The anatomy of a DQG certificate for AgO, (7e, 5o)

The bond length is set to 1.96 Å. H is the Coulomb Hamiltonian of 7 electrons in the 5 natural orbitals of a ²B₁ CASSCF/def2-SVP (core potential on Ag) solution, with 10 inner orbitals (5 a₁, 1 a₂, 1 b₁, 3 b₂) kept full. This finite model is defined by its integrals in double precision, and its lower bounds say nothing about the continuum.

Orbitals (C2v labels; main atomic weights):
1 (a₁): σ*; O 2s 68%, Ag 4d 24%
2 (b₁): Ag 4dπ
3 (a₁): σ on O; O 2p 82%, Ag 5s 12%
4 (b₁): O 2pπ
5 (a₁): σ*; Ag 5s 54%, O 2p 11%, non-valence 31%

The determinant Φ with occupations |22210⟩ and unpaired spins up lies at −220.7944 hartree. E is H's lowest doublet eigenvalue, in millihartree (mEh) from there, and −E will be called the correlation energy. Which spin and symmetry blocks of the D, Q and G conditions carry the lower bound, and which squares hold its slack?

Energy bounds are rounded outwards (lower ones down, upper ones up). The gaps and percentages that follow come from the printed numbers, except the channels' shares in Φ and Ψ, which are rounded to add up to 100%.

⟨H⟩ is linear in the one- and two-electron density matrices (the moments), so its minimum under conditions that every state obeys is a lower bound, here certified in interval arithmetic. The minimizing moments are called the optimum. With annihilators a, occupations n = a†a and their total N, ⟨B†B⟩ ≥ 0 for any linear combination B of monomials aa (D), a†a† (Q) or a†a (G). For aaa (T1) or a†aa (T2), the three-electron terms cancel in ⟨B†B + BB†⟩ ≥ 0. T2′ is ⟨B†B + CC†⟩ ≥ 0, where C is of type a†aa and B adds single annihilators to it. The moments are averaged over the doublet (Φ's and Ψ's below, too), and obey the sum rules ⟨S²⟩ = 3/4 and ⟨X(N − 7)⟩ = 0 for X = 1 or a†a. So the 7 electrons form 15/2 singlet and 27/2 triplet pairs, and the 3 holes 3/2 and 3/2. The singlet operators are P(p,q) = (a_p↑a_q↓ + a_q↑a_p↓)/√2, P(p,p) = a_p↑a_p↓ and C(p,q) = (a†_p↑a_q↑ + a†_p↓a_q↓)/√2, and the triplets are represented by R(p,q) = a_p↑a_q↑ and M(p,q) = a†_p↑a_q↓. Each condition thus splits into a singlet and a triplet channel, which are matrices with a row for each operator.

Full CI (20 ²B₁ functions) gives a state Ψ with the leading weights |22210⟩ 0.9779, |22012⟩ 0.0176, |22111⟩ 0.0032, |21121⟩ 0.0011 and occupations 2.000, 1.999, 1.961, 1.001, 0.040. Ψ proves E ≤ −25.2386 and is numerically exact, so a lower bound's gap to that is its own slack. DQG gives E ≥ −26.965 in 0.03 s, a gap of 1.7264 mEh, or 6.8% of the correlation energy.

The multipliers found write H − L = Σ w B†B, with L the bound and w ≥ 0 in mEh, up to the sum rules and the spin average. So in Φ the squares add up to −L = 26.965 mEh. These are the largest, with the leading terms of each normalized B (all such details are uncertified).
block | terms of B that annihilate Φ | its other terms | w | ⟨B†B⟩ in Φ | product
G singlet A₁ | 0.78 C(3,5) − 0.34 C(1,3) − 0.28 C(2,4) + … | −0.27 C(2,2) + 0.21 C(4,4) + 0.13 C(1,1) + 0.12 C(5,3) + … | 722 | 0.014 | 10.1
G triplet A₁ | 0.77 M(1,5) + 0.56 M(3,5) + 0.24 M(1,1) + … | −0.08 M(5,3) − 0.04 M(4,4) − 0.01 M(5,1) | 1089 | 0.0067 | 7.30
G triplet A₁ | 0.69 M(3,5) − 0.55 M(1,1) − 0.38 M(1,5) + … | −0.10 M(5,3) − 0.04 M(4,4) + … | 538 | 0.0099 | 5.33
Q singlet A₁ | 0.70 P†(1,1) + 0.58 P†(1,5) + 0.28 P†(4,4) + … | 0.03 P†(5,5) | 694 | 0.00099 | 0.687
That is 87% of the sum.

In Ψ they add up to the gap, and the bound would be exact if every B annihilated Ψ. These are the largest there.
block | terms of B that annihilate Φ | its other terms | w | ⟨B†B⟩ in Ψ | product
Q singlet B₁ | 0.70 P†(1,4) + 0.50 P†(2,5) + 0.42 P†(3,4) + … | 0.06 P†(4,5) | 353 | 0.00082 | 0.289
G triplet A₁ | 0.62 M(5,5) − 0.48 M(1,3) + 0.45 M(1,1) + … | −0.01 M(5,3) | 363 | 0.00069 | 0.250
G singlet B₁ | 0.82 C(2,3) − 0.48 C(4,5) − 0.29 C(2,5) + … | −0.06 C(4,3) + … | 211 | 0.0011 | 0.232
G triplet A₁ | 0.75 M(3,3) − 0.35 M(2,4) − 0.34 M(5,5) + … | −0.05 M(5,3) − 0.02 M(4,4) | 201 | 0.0011 | 0.221
That is 57% of the sum.

Each channel's share of those two sums, over all its squares before rounding, and the bound without it:
channel | rows | in Φ | in Ψ | E ≥ without it | factor on the gap
D singlet | 15 | 2% | < 1% | −27.209 | ×1.14
D triplet | 10 | < 1% | < 1% | −26.965 | ×1.00
Q singlet | 15 | 7% | 29% | −42.93 | ×10.2
Q triplet | 10 | < 1% | 4% | −27.232 | ×1.15
G singlet | 25 | 42% | 23% | −45.9 | ×12.0
G triplet | 25 | 49% | 44% | −29.38 | ×2.40

Without the G singlet, the optimum violates G, for example on orbitals 2 [Ag 4dπ], 3 [σ on O], 4 [O 2pπ] and 5 [σ*]. Take B₁ = a†₅↓a₃↓, B₂ = a†₄↑a₂↑ and B₃ = a†₃↑a₅↑.
rounded mean of | Ψ | optimum
B₁†B₁ = n₃↓(1−n₅↓) = n₃↓ − n₃↓n₅↓ | 0.979 | 0.957
B₂†B₂ = n₂↑(1−n₄↑) = n₂↑ − n₂↑n₄↑ | 0.499 | 0.465
B₃†B₃ = (1−n₃↑)n₅↑ = n₅↑ − n₃↑n₅↑ | 0.019 | 0.042
B₁†B₂ = a†₃↓a₅↓a†₄↑a₂↑ = −a†₃↓a†₄↑a₅↓a₂↑ | −0.002 | −0.002
B₁†B₃ = a†₃↓a₅↓a†₃↑a₅↑ = a†₃↑a†₃↓a₅↓a₅↑ | −0.131 | −0.198
B₂†B₃ = a†₂↑a₄↑a†₃↑a₅↑ = a†₂↑a†₃↑a₅↑a₄↑ | 0.012 | 0.100
For B = B₁ − B₂ + 4B₃, the last column gives ⟨B†B⟩ = 0.957 + 0.465 + 16×0.042 + 2×0.002 − 8×0.198 − 8×0.100 = −0.286, against 0.642 in Ψ.

Without the Q singlet, the optimum violates Q, for example on orbitals 3 [σ on O] and 4 [O 2pπ]. Take B₁ = a†₃↑a†₃↓ and B₂ = a†₄↑a†₄↓.
rounded mean of | Ψ | optimum
B₁†B₁ = (1−n₃↑)(1−n₃↓) = 1 − n₃↑ − n₃↓ + n₃↑n₃↓ | 0.018 | 0.014
B₂†B₂ = (1−n₄↑)(1−n₄↓) = 1 − n₄↑ − n₄↓ + n₄↑n₄↓ | 0.000 | −0.023
B₁†B₂ = a₃↓a₃↑a†₄↑a†₄↓ = a†₄↑a†₄↓a₃↓a₃↑ | 0.000 | −0.096
The last column's −0.023 for B₂ is already impossible, and the cross term makes it worse. For B = B₁ + B₂, ⟨B†B⟩ = 0.014 − 0.023 − 2×0.096 = −0.201, against 0.018 in Ψ.

Without the G triplet, the optimum violates G, for example on orbital 5 [σ*]. For B = a†₅↑a₅↓, B†B = (1−n₅↑)n₅↓ = n₅↓ − n₅↑n₅↓ has the mean 0.0022 in Ψ, but −0.0009 in that optimum.

Without the Q triplet, the optimum violates Q, for example on orbitals 2 [Ag 4dπ] and 4 [O 2pπ]. For B = a†₂↑a†₄↑, B†B = (1−n₂↑)(1−n₄↑) = 1 − n₂↑ − n₄↑ + n₂↑n₄↑ has the rounded mean 0.0000 in Ψ, but −0.0007 in that optimum.

Without the D singlet, the optimum violates D, for example on orbitals 4 [O 2pπ] and 5 [σ*]. Take B₁ = a₅↓a₅↑ and B₂ = a₄↓a₄↑.
rounded mean of | Ψ | optimum
B₁†B₁ = n₅↑n₅↓ | 0.018 | 0.021
B₂†B₂ = n₄↑n₄↓ | 0.001 | 0.004
B₁†B₂ = a†₅↑a†₅↓a₄↓a₄↑ | 0.000 | −0.022
In the last column the cross term's size exceeds the Cauchy–Schwarz limit √(0.021×0.004) = 0.009. For B = B₁ + B₂, ⟨B†B⟩ = 0.021 + 0.004 − 2×0.022 = −0.019, against 0.019 in Ψ.

Dropping a single symmetry block of G gives these lower bounds, and factors on the gap.
symmetry | rows | singlet | triplet
A₁ | 13 | −45.7 (×11.9) | −29.38 (×2.40)
B₁ | 12 | −27.30 (×1.19) | −26.967 (×1.00)

Adding three-index channels to DQG, one at a time:
added | rows | E ≥ | gap closed | seconds
T1 doublet | 40 | −25.497 | 85% | 0.04
T1 quartet | 10 | −26.951 | 0.8% | 0.03
T2′ doublet | 130 | −25.2452 | 99.6% | 0.1
T2′ quartet | 50 | −25.998 | 56% | 0.04
all four | 230 | −25.2432 | 99.7% | 0.1